Weighted Anderson clusters for a spin-½ Heisenberg strip with five sites, one triangle and one square per cell

Each cell n ∈ ℤ has spins aₙ, bₙ, cₙ, dₙ and fₙ of length ½ (ħ = 1), and

H = Σₙ [aₙ·bₙ + aₙ·dₙ + bₙ·cₙ + 1.5 bₙ·dₙ + cₙ·aₙ₊₁ + dₙ·fₙ + dₙ·bₙ₊₁ + fₙ·cₙ₊₁].

Bound the ground-state energy per cell, e, by sharing each coupling among its copies in a finite cluster, equally and then optimally.

Gaps come from the printed, rounded bounds.

If the translates of K add up to H, then e is at least K's lowest level. All bounds are verified and rounded outwards. On the consecutive sites c₁, d₁, f₁, a₂, b₂, c₂, d₂ (written c₁…d₂), equal shares give

K = a₂·b₂ + a₂·d₂ + b₂·c₂ + (3/2) b₂·d₂ + c₁·a₂ + d₁·f₁ + d₁·b₂ + f₁·c₂.

The sectors of K begin at −3.263 for total spin ½ (14 multiplets), −2.202 for 3/2 (14), −0.819 for 5/2 (6) and 2.125 for 7/2 (1). So e ≥ −3.263.

On f₁…b₃, equal shares give

K = (1/2) (a₂·b₂ + a₃·b₃) + a₂·d₂ + b₂·c₂ + (3/2) b₂·d₂ + c₂·a₃ + d₂·f₂ + d₂·b₃ + f₁·c₂.

The sectors of K begin at −2.767 for total spin 0 (14 multiplets), −2.8442 for 1 (28), −2.692 for 2 (20), −0.838 for 3 (7) and 2.125 for 4 (1). So e ≥ −2.845.

The lowest multiplet has ⟨a₂·b₂⟩ = 0.17 and ⟨a₃·b₃⟩ = −0.56. To first order, moving part of a positive coupling to a copy with a higher mean raises the level. Optimizing and rounding gives

K = 0.6 a₂·b₂ + 0.4 a₃·b₃ + a₂·d₂ + b₂·c₂ + 1.5 b₂·d₂ + c₂·a₃ + d₂·f₂ + d₂·b₃ + f₁·c₂.

The sectors of K begin at −2.775 for total spin 0, −2.780 for 1, −2.687 for 2, −0.842 for 3 and 2.125 for 4. So e ≥ −2.780. This cluster's −2.776 in the table below uses the shares before rounding.

Matrix-product states of bond dimension χ give e ≤ −2.143 (χ = 2), −2.490 (χ = 4), −2.565 (χ = 8), −2.590 (χ = 16), −2.594 (χ = 32) and −2.595 (χ = 48). For 13 of the 30 clusters tried, picked by their results, the table has the lower bound with equal shares, that level's total spin, and the bound with optimized shares. A gap is the distance to −2.595 as a fraction of |e| ≈ 2.595.

cluster | spins | states | equal shares | total spin | gap | optimized | gap | time
c₁…d₂ | 7 | 128 | −3.263 | ½ | 26% | −3.263 | 26% | 0.03 s
a₁…c₂ | 8 | 256 | −3.108 | 1 | 20% | −3.040 | 17% | 0.04 s
b₁…d₂ | 8 | 256 | −3.205 | 0 | 24% | −3.195 | 23% | 0.05 s
c₁…f₂ | 8 | 256 | −3.310 | 0 | 28% | −3.263 | 26% | 0.04 s
d₁…a₃ | 8 | 256 | −2.906 | 0 | 12% | −2.905 | 12% | 0.03 s
f₁…b₃ | 8 | 256 | −2.845 | 1 | 9.6% | −2.776 | 7.0% | 0.03 s
d₁…b₃ | 9 | 512 | −2.989 | ½ | 15% | −2.755 | 6.2% | 0.08 s
c₁…b₃ | 10 | 1024 | −3.169 | 0 | 22% | −2.748 | 5.9% | 0.1 s
b₁…b₃ | 11 | 2048 | −3.158 | ½ | 22% | −2.725 | 5.0% | 0.2 s
a₁…b₃ | 12 | 4096 | −2.918 | 1 | 12% | −2.686 | 3.5% | 0.3 s
f₁…b₄ | 13 | 8192 | −2.755 | ½ | 6.2% | −2.662 | 2.6% | 0.7 s
d₁…b₄ | 14 | 16384 | −2.854 | 1 | 10% | −2.657 | 2.4% | 2 s
f₁…c₄ | 14 | 16384 | −2.754 | 1 | 6.1% | −2.661 | 2.5% | 2 s

So −2.657 ≤ e ≤ −2.595. The lower bound comes from the row d₁…b₄, whose shares are listed below. Optimized, c₁…b₃ already beats the −2.754 of 14 spins with equal shares. The cluster c₁…f₂, which cuts a₁·d₁, b₁·c₁, b₁·d₁, f₀·c₁ on the left and c₂·a₃, d₂·b₃, f₂·c₃ on the right, leaves an optimized gap of 0.668, which is 3.7 times the 0.181 of f₁…b₃, which cuts c₁·a₂, d₁·f₁, d₁·b₂ on the left and a₃·d₃, b₃·c₃, b₃·d₃, f₂·c₃ on the right. On b₁…b₃ optimizing gains 0.433. With the rest kept equal, reweighting aₙ·bₙ, bₙ·cₙ, cₙ·aₙ₊₁, dₙ·fₙ and dₙ·bₙ₊₁ alone recovers 69% of the unrounded gain; bₙ·dₙ alone, 6% (separate gains need not add up).

On d₁…b₄, the rounded shares below, listed from left to right, prove e ≥ −2.657. At the optimum, some state of the lowest level gives all copies of a term one mean. The means are uncertified.

term | copies' means at equal shares | new shares | common mean at the optimum | trial state
aₙ·bₙ | 0.16, 0.17, −0.68 | 0.25, 0.64, 0.11 | −0.200 | −0.252
aₙ·dₙ | −0.41, −0.32 | 0.46, 0.54 | −0.184 | −0.179
bₙ·cₙ | −0.34, −0.29 | 0.46, 0.54 | −0.351 | −0.381
bₙ·dₙ | −0.40, −0.49 | 0.69, 0.81 | −0.209 | −0.124
cₙ·aₙ₊₁ | −0.44, −0.22 | 0.55, 0.45 | −0.370 | −0.316
dₙ·fₙ | −0.53, −0.23, −0.31 | 0.08, 0.6, 0.32 | −0.428 | −0.452
dₙ·bₙ₊₁ | −0.37, −0.24, −0.04 | 0.02, 0.64, 0.34 | −0.374 | −0.392
fₙ·cₙ₊₁ | −0.39, −0.56 | 0.45, 0.55 | −0.435 | −0.436

Periodic rings have the uncertified energies per cell −2.7071 for 2 cells (below [−2.657, −2.595]) and −2.594943 for 3 (above).

With coupling J on aₙ·bₙ, aₙ·dₙ, bₙ·cₙ, cₙ·aₙ₊₁, dₙ·fₙ, dₙ·bₙ₊₁ and fₙ·cₙ₊₁, the cluster f₁…b₃ has these rounded best shares. The upper bounds use χ ≤ 16.

J | equal-share bound | shares of aₙ·bₙ | e ≥ | e ≤
0.25 | −1.471 | 0.25, 0 | −1.412 | −1.396
0.5 | −1.867 | 0.4, 0.1 | −1.762 | −1.720
1.5 | −4.154 | 0.65, 0.85 | −4.151 | −3.854
2 | −5.603 | 0.9, 1.1 | −5.602 | −5.162